Quantum bond vibrations in an acyclic C₁₂H₁₄ skeleton

In a Su–Schrieffer–Heeger model without Coulomb terms, 12 π electrons in all, each of spin ½, move on 12 carbon atoms, bonded along 1–2–3–4–5–6–7–8, 3–12, 4–11, 6–9–10. The one-electron matrix h has −t on each of the 11 bonds, and each t is the coordinate of its own untruncated oscillator, with the potential (t − 1)²/κ and the quantum ω. In units of an unstrained bond's hopping, κ = 1 and ω = 0.05. Enclose the ground energy E, counted from the free oscillators' zero-point energy.

Bounds are rounded outwards (lower ones down, upper ones up), and both terms of a bond's energy are rounded so as to lower it. The tables' gaps come from the printed numbers.

At t = 1, det(x + h) = (x − 1)(x + 1)(x¹⁰ − 10x⁸ + 32x⁶ − 36x⁴ + 12x² − 1). The occupied Hückel levels are −2.178, −1.838, −1.183, −1.000, −0.596, −0.354, which give −14.298. A Lewis structure that doubles 1–2, 3–12, 4–11, 5–6, 7–8, 9–10, at t = 2, gives E ≤ −6·3 = −18.

At any geometry the electrons' energy is at least −tr|X|, with X = h − μ, and tr|X| ≤ tr(A + XA⁻¹X)/2 for every matrix A > 0. That is quadratic in the t's, so H lies above a set of softened harmonic oscillators. For μ = 0 and a diagonal A, each atom adds −A/2. A bond gains −ct², with c the mean of 1/A on its two atoms, and its ground energy is −c/(1 − κc) + (ω/2)(√(1 − κc) − 1).
A = 2.4, as in McClelland's bound, gives E ≥ −12·1.2 − 11(0.7143 + 0.006) = −22.3233. Better, take A = 1.9 on the five atoms with one bond, 2.4 on the four atoms with two bonds and 2.9 on the three atoms with three bonds:
three bonds of type 1–2: c = 215/456, 1 − κc = 241/456, energy −0.8922 − 0.0069
two bonds of type 1–3: c = 240/551, 1 − κc = 311/551, energy −0.7718 − 0.0063
five bonds of type 2–3: c = 265/696, 1 − κc = 431/696, energy −0.6149 − 0.0054
one bond of type 3–3: c = 10/29, 1 − κc = 19/29, energy −0.5264 − 0.0048
So E ≥ −(5·1.9 + 4·2.4 + 3·2.9)/2 − 3·0.8991 − 2·0.7781 − 5·0.6203 − 1·0.5312 = −21.7862.

From above, relaxing the bonds to t = 1 + κp, with p the bond order, moves the levels to −3.37, −2.91, −2.11, −1.94, −1.33, −0.91, at an elastic cost of 5.501. From the unrounded levels, that determinant gives E ≤ −19.638, and mixing in states with one phonon and one electron–hole pair gives E ≤ −19.654 (10 ms). The unrounded levels' HOMO–LUMO gap goes from 0.709 to 1.818. The tables give upper minus lower bound relative to the upper bound's gain over Hückel, here 5.356. The choice A = |X|, with μ at the Fermi level, makes the inequality exact at one geometry. At the relaxed one its diagonal is 1.85, 2.26, 2.50, 2.52, 2.02, 2.41, 2.26, 1.83, 2.26, 1.83, 1.67, 1.73. The first two rows are worked above, and each later bound is a separate certificate with a full matrix A.
A | E ≥ | gap
a number | −22.3233 | 50%
by number of bonds | −21.7862 | 40%
|X| with every t ≈ 1.64 | no bound: the oscillators are unstable | undefined
|X| at the relaxed geometry | −19.732 | 1.5%
optimized (5 ms) | −19.731 | 1.4%

At the relaxed geometry the comparison potential touches the true one and is convex, so for classical nuclei that geometry is the global minimum (to 10⁻⁶ in energy). The optimized A leaves frequencies of 0.49, 0.55, 0.59, 0.59, 0.64, 0.65, 0.71, 0.75, 0.76, 0.78, 0.80 times ω. Against the determinant it loses 0.093, 0.42% of that in the potential's minimum and 99.58% in zero-point energy, while the phonon admixture gains 0.016. Uncertified:
bonds | Hückel p | relaxed t | mean t in the lower bound
1–2 | 0.91 | 1.95 | 1.95
2–3 | 0.41 | 1.31 | 1.31
3–4 | 0.37 | 1.29 | 1.29
3–12 | 0.83 | 1.91 | 1.90
4–5 | 0.47 | 1.36 | 1.36
4–11 | 0.79 | 1.89 | 1.88
5–6 | 0.72 | 1.84 | 1.82
6–7, 6–9 | 0.43 | 1.33 | 1.33
7–8, 9–10 | 0.89 | 1.94 | 1.94

one change | range of relaxed t | E ≥, relaxed A | E ≥, optimized A | E ≤ | gap
ω = 0.03 | as above | −19.694 | −19.694 | −19.648 | 0.86%
ω = 0.3 | as above | −20.196 | −20.182 | −19.729 | 8.3%
ω = 0.5 | as above | −20.567 | −20.531 | −19.782 | 14%
ω = 1 | as above | −21.496 | −21.364 | −19.892 | 26%
κ = 0.1 | 1.04 to 1.09 | −14.830 | −14.830 | −14.817 | 2.5%
κ = 0.2 | 1.07 to 1.18 | −15.364 | −15.364 | −15.341 | 2.2%
κ = 0.3 | 1.10 to 1.28 | −15.901 | −15.900 | −15.869 | 2.0%
κ = 1.2 | 1.33 to 2.15 | −20.847 | −20.847 | −20.761 | 1.3%
κ = 1.5 | 1.39 to 2.44 | −22.535 | −22.534 | −22.438 | 1.2%